Lowest level of a polyomino of 16 squares with repulsive walls

· · · A · ·
· · B C · ·
D · E F G H
I J K L M ·
· N O P · ·

In the union of these 16 unit squares, a particle has the energy ∫|∇ψ|² + ∮αψ², so that ∂ψ/∂n + αψ = 0 on the boundary. Here α = 3 on every wall. Bound the lowest eigenvalue λ, in the continuum. Then bound the probabilities of some well-occupied squares.

Bounds, including those on probabilities, are rounded outwards (lower ones down, upper ones up). Gaps and the probabilities' ranges come from the printed bounds.

A constant ψ gives λ ≤ (3×24)/16 = 9/2. Along a straight run of squares, the energy per unit probability is at least the lowest level of an interval with the same length and end coefficients.

direction | runs | length | α at the ends | level ≥
along x | A, D | 1 | 3, 3 | 3.906
along x | BC | 2 | 3, 3 | 1.421
along x | EFGH | 4 | 3, 3 | 0.455
along x | IJKLM | 5 | 3, 3 | 0.308
along x | NOP | 3 | 3, 3 | 0.741
along y | ACFLP | 5 | 3, 3 | 0.308
along y | BEKO | 4 | 3, 3 | 0.455
along y | DI, GM, JN | 2 | 3, 3 | 1.421
along y | H | 1 | 3, 3 | 3.906

No square's two runs are cheaper than L's, so slicing gives λ ≥ 0.616.

From above, try a piecewise bilinear ψ with these corner values:

 ·  ·  ·  0  0  ·  ·
 ·  ·  1  3  2  ·  ·
 0  0  4 13  7  2  0
 1  1  8 19 15  4  0
 0  3 13 16  7  1  ·
 ·  1  4  5  1  ·  ·

Summed over A to P, ∫|∇ψ|² = (40 + 484 + 436 + 6 + 754 + 448 + 570 + 64 + 24 + 516 + 364 + 460 + 640 + 484 + 628 + 712)/6 = 1105 and ∫ψ² = (76 + 1222 + 1618 + 12 + 4732 + 6784 + 2040 + 112 + 66 + 1662 + 7222 + 7534 + 1954 + 1222 + 3562 + 2242)/36 = 3505/3. The integral of ψ² is 659/3 where α = 3. So λ ≤ 5292/3505 ≤ 1.510.

Hersch's method gives each shared edge its own number p, and adds p∫ψ² over that edge to the energy on one side and −p∫ψ² on the other, which changes nothing in total. Each square then separates into intervals with these Robin coefficients at their ends (α at walls), and λ is at least the lowest square's level. The table gives each interval's two coefficients and its ground state, with rounded constants and coordinates measured within the square, and adds up the exact levels, each rounded down.

square | x ends: ground state | y ends: ground state | level ≥
A | (3, 3): sin(1.98x + 0.58) | (−1.65, 3): sinh(1.61(1−y) + 0.60) | 3.906 − 2.595 = 1.311
B | (3, −0.27): sin(0.986x + 0.32) | (−0.6, 3): sin(0.574(1−y) + 0.19) | 0.972 + 0.330 = 1.302
C | (0.27, 3): sin(1.35(1−x) + 0.42) | (−0.86, 1.65): sinh(0.708(1−y) + 0.46) | 1.813 − 0.502 = 1.311
D | (3, 3): sin(1.98x + 0.58) | (−1.65, 3): sinh(1.61(1−y) + 0.60) | 3.906 − 2.595 = 1.311
E | (3, −0.13): sin(1.10x + 0.35) | (−0.31, 0.6): sin(0.308(1−y) + 0.47) | 1.213 + 0.094 = 1.307
F | (0.13, 0.72): cos(0.853x − 0.15) | (−0.07, 0.86): cos(0.757y + 0.092) | 0.726 + 0.572 = 1.298
G | (−0.72, 1.65): sinh(0.444(1−x) + 0.28) | (0.05, 3): sin(1.22(1−y) + 0.39) | −0.198 + 1.498 = 1.300
H | (−1.65, 3): sinh(1.61(1−x) + 0.60) | (3, 3): sin(1.98y + 0.58) | −2.595 + 3.906 = 1.311
I | (3, −1.43): sinh(1.36x + 0.49) | (3, 1.65): sin(1.78y + 0.54) | −1.853 + 3.174 = 1.321
J | (1.43, −0.9): sinh(0.805x + 0.64) | (0.37, 3): sin(1.39(1−y) + 0.44) | −0.648 + 1.945 = 1.297
K | (0.9, −0.03): cos(0.804x − 0.84) | (0.38, 0.31): cos(0.807y − 0.44) | 0.646 + 0.651 = 1.297
L | (0.03, 0.76): cos(0.798x − 0.038) | (0.73, 0.07): cos(0.816y − 0.73) | 0.637 + 0.665 = 1.302
M | (−0.76, 3): sinh(0.151(1−x) + 0.051) | (3, −0.05): sin(1.16y + 0.37) | −0.023 + 1.343 = 1.320
N | (3, −0.51): sin(0.718x + 0.24) | (3, −0.37): sin(0.888y + 0.29) | 0.516 + 0.788 = 1.304
O | (0.51, 0.1): cos(0.739x − 0.60) | (3, −0.38): sin(0.878y + 0.28) | 0.545 + 0.770 = 1.315
P | (−0.1, 3): sin(1.12(1−x) + 0.36) | (3, −0.73): sin(0.213y + 0.071) | 1.262 + 0.045 = 1.307

Hence λ ≥ 1.297, set by J and K. Subdividing tightens this. Each row below uses the optimal p on its grid for the lower bound, and Rayleigh–Ritz with piecewise biquadratic functions for the upper one. Graded parts grow as 1:3:5:… from both ends.

parts per side | numbers p | functions | lower | upper | gap/upper | time
1 | 20 | 89 | 1.304 | 1.342 | 2.8% | 10 ms
2 equal | 104 | 305 | 1.324 | 1.339 | 1.1% | 20 ms
4 graded | 464 | 1121 | 1.3333 | 1.3374 | 0.31% | 50 ms
8 graded | 1952 | 4289 | 1.3361 | 1.3373 | 0.090% | 0.2 s
16 graded | 8000 | 16769 | 1.33696 | 1.33724 | 0.021% | 0.8 s

Add a potential ±v where the ground state has probability P. As a trial state it gives λ(±v) ≤ λ ± vP, so with λ ≤ 1.33724, Hersch's lower bounds on λ(+v) and λ(−v) confine P.

place | v | λ(+v) ≥ | λ(−v) ≥ | proved range of P | best trial state
L | 0.1 | 1.35485 | 1.31820 | 17.6% to 19.1% | 18.3%
K | 0.1 | 1.35364 | 1.31935 | 16.4% to 17.9% | 17.1%
F | 0.1 | 1.35268 | 1.32029 | 15.4% to 17.0% | 16.2%
E | 0.2 | 1.35842 | 1.31372 | 10.5% to 11.8% | 11.2%